Is there a complete gap above band 2 of a rectangular lattice with plane group p2mg?

An atom in the infinite continuum has H = −∇² + V with

V = 2.5 cos y − 2.5 sin x sin 2y.

The coordinates are the phases bᵢ·r of the cell's reciprocal basis, so ∇² = ∂x² + 1.5∂y², with energies in units of ħ²b₁²/2m. Reciprocal vectors G = (h, j) have integer entries, and |G|² = h² + 1.5j². Bound Δ = min E₃(k) − max E₂(k), over the whole Brillouin zone of the primitive cell.

Bounds are rounded outwards (lower ones down, upper ones up), and squared distances are rounded up. Percentages and bounds on Δ come from the printed numbers, unless marked “before rounding” or “by slope”.

Term by term V ≥ −(2.5×1 + 2.5×1) = −5, and subdividing the cell proves V ≥ v = −4.41. Treated as separate oscillators (uncertified), the wells give Δ ≈ 2.2.

well at (in units of π) | per primitive cell | V | curvatures κ | quanta √(2κ) | lowest level
(1/2, 1.20) | 2 | −4.40 | 2.39, 17.3 | 2.19, 5.88 | −0.37
(1/2, 0.32) | 2 | −0.92 | 2.27, 11.6 | 2.13, 4.82 | 2.56

Symmetry and time reversal leave 1/4 of the zone, a quadrilateral with corners Γ = (0, 0), X = (1/2, 0), Y = (0, 1/2) and S = (1/2, 1/2), where |k|² ≤ 5/8. Plane waves up to a cutoff give upper bounds. On the rest H(k) ≥ d(G) = (|G| − |k|max)² − 4.41. If every d exceeds 0.7, subtracting Σ V|G⟩⟨G|V/(d − 0.7) over them (Schur) gives a lower matrix, whose levels below 0.7 are lower bounds at every k. Where a coarse search puts the edges, the two matrices give:

G² up to | waves | least d | E₂ at Y | E₃ at Γ
4 | 11 | (√5.5 − 0.791)² − 4.41 ≈ −2.0 | ≤ −0.203, no lower bound | ≤ −0.170, no lower bound
9 | 23 | (√10 − 0.791)² − 4.41 ≈ 1.2 | [−3.407, −0.641] | [−1.633, −0.261]
17.5 | 51 | (√22 − 0.791)² − 4.41 ≈ 10.8 | [−0.777, −0.763] | [−0.3381, −0.3368]
38.5 | 103 | (√40 − 0.791)² − 4.41 ≈ 26.2 | [−0.771805, −0.771764] | [−0.337511, −0.337497]

With 103 waves, the symmetry points and corners show that Δ ≤ −0.337 + 0.772 = 0.435:

k | levels for V = 0 | lower bands, roughly | E₂ | E₃
Γ | 0, 1 (×2) | −1.51 | [−0.775, −0.774] | [−0.338, −0.337]
X | 1/4 (×2), 7/4 (×4) | −1.28 | [−1.285, −1.284] | [0.559, 0.561]
Y | 3/8 (×2), 11/8 (×4) | −1.50 | [−0.772, −0.771] | [−0.325, −0.324]
S | 5/8 (×4) | −1.28 | [−1.276, −1.275] | [0.539, 0.540]

In between, use that H(k) − |k|² is affine in k. Cut the domain into six cells and freeze the two lowest states of each centre. Their top Ritz value is at least E₂ and convex in k, so the corners prove E₂ ≤ −0.631:

corners | top Ritz value there
Γ, (0, 1/4), (1/4, 1/4) | −0.690, −0.720, −0.928
Γ, X, (1/4, 1/4) | −0.631, −1.241, −0.966
(0, 1/4), Y, (1/4, 1/4) | −0.721, −0.685, −0.925
(1/4, 1/4), Y, (1/4, 1/2) | −0.952, −0.664, −0.984
(1/4, 1/4), (1/4, 1/2), S | −0.961, −0.990, −1.248
(1/4, 1/4), X, S | −0.999, −1.179, −1.164

For E₃, cut the domain afresh, and in each cell add to the lower matrix a large multiple of the projector on the centre's two lowest states. That has rank two, so the least eigenvalue μ is still at most E₃. For any point c, μ − |k − c|² is concave in k, so its least value at the corners bounds the whole cell. With rounded entries this gives E₃ ≥ −0.455:

corners | μ there | c | squared distance to c | least difference
Γ, (0, 1/4), (1/4, 1/4) | −0.379, −0.372, −0.067 | (0, 0.12) | 0.022, 0.026, 0.088 | −0.401
Γ, (1/4, 0), (1/4, 1/4) | −0.432, −0.008, −0.009 | Γ | 0, 0.063, 0.157 | −0.432
(0, 1/4), Y, (1/4, 1/4) | −0.371, −0.366, −0.070 | (0, 0.37) | 0.022, 0.026, 0.085 | −0.393
(1/4, 0), X, (1/4, 1/4) | −0.003, 0.546, −0.005 | (0.25, 0.13) | 0.026, 0.088, 0.022 | −0.029
(1/4, 1/4), Y, S | −0.002, −0.455, 0.504 | Y | 0.157, 0, 0.250 | −0.455
(1/4, 1/4), X, S | −0.006, 0.531, 0.500 | (1/4, 1/4) | 0, 0.157, 0.157 | −0.006

Conversely, E₂ ≥ −0.771805 at Y and E₃ ≤ −0.337497 at Γ, so Δ ≤ 0.434308. The slack is the distance to that, as a share of its size. Now bisect the worst cell repeatedly, each half keeping its parent's bound if that is better. Here the corner values and distances aren't rounded. For comparison, the last column uses only that √(E + 4.41) has slope at most 1 in k, with at least as many cells.

cells | max E₂ ≤ | min E₃ ≥ | Δ ≥ | slack | time | Δ ≥, by slope
2 + 2 | −0.507 | −0.521 | −0.014 | 103% | 21 ms | −2.719
6 + 6 | −0.631 | −0.455 | 0.176 | 59% | 80 ms | −1.192
24 + 24 | −0.747 | −0.356 | 0.391 | 10% | 0.4 s | −0.365
100 + 100 | −0.7705 | −0.3376 | 0.4329 | 0.32% | 1.5 s | 0.153
400 + 100 | −0.77176 | −0.33757 | 0.43419 | 0.027% | 2.9 s | 0.332

So 0.43419 ≤ Δ ≤ 0.434308, and the gap is complete. Before rounding, the cutoff's uncertainty in the two levels behind the upper bound makes up 49% of this interval. Discarding the cells whose bounds rule them out puts the maximum within 0.11 of Y and the minimum within 0.18 of Γ, up to symmetry, so the gap is indirect. The oscillator estimate is about 5.1 times the gap.

The same proof at other depths gives:

V scaled by | max E₂ | min E₃ | Δ
0.25 | [0.873, 0.874] | [0.695, 0.697] | [−0.179, −0.176]
0.5 | [0.443, 0.444] | [0.555, 0.557] | [0.111, 0.114]
0.75 | [−0.130, −0.127] | [0.137, 0.138] | [0.264, 0.268]
1 | [−0.771805, −0.77176] | [−0.33757, −0.337497] | [0.43419, 0.434308]

The gap opens between 0.25 and 0.5 times this depth.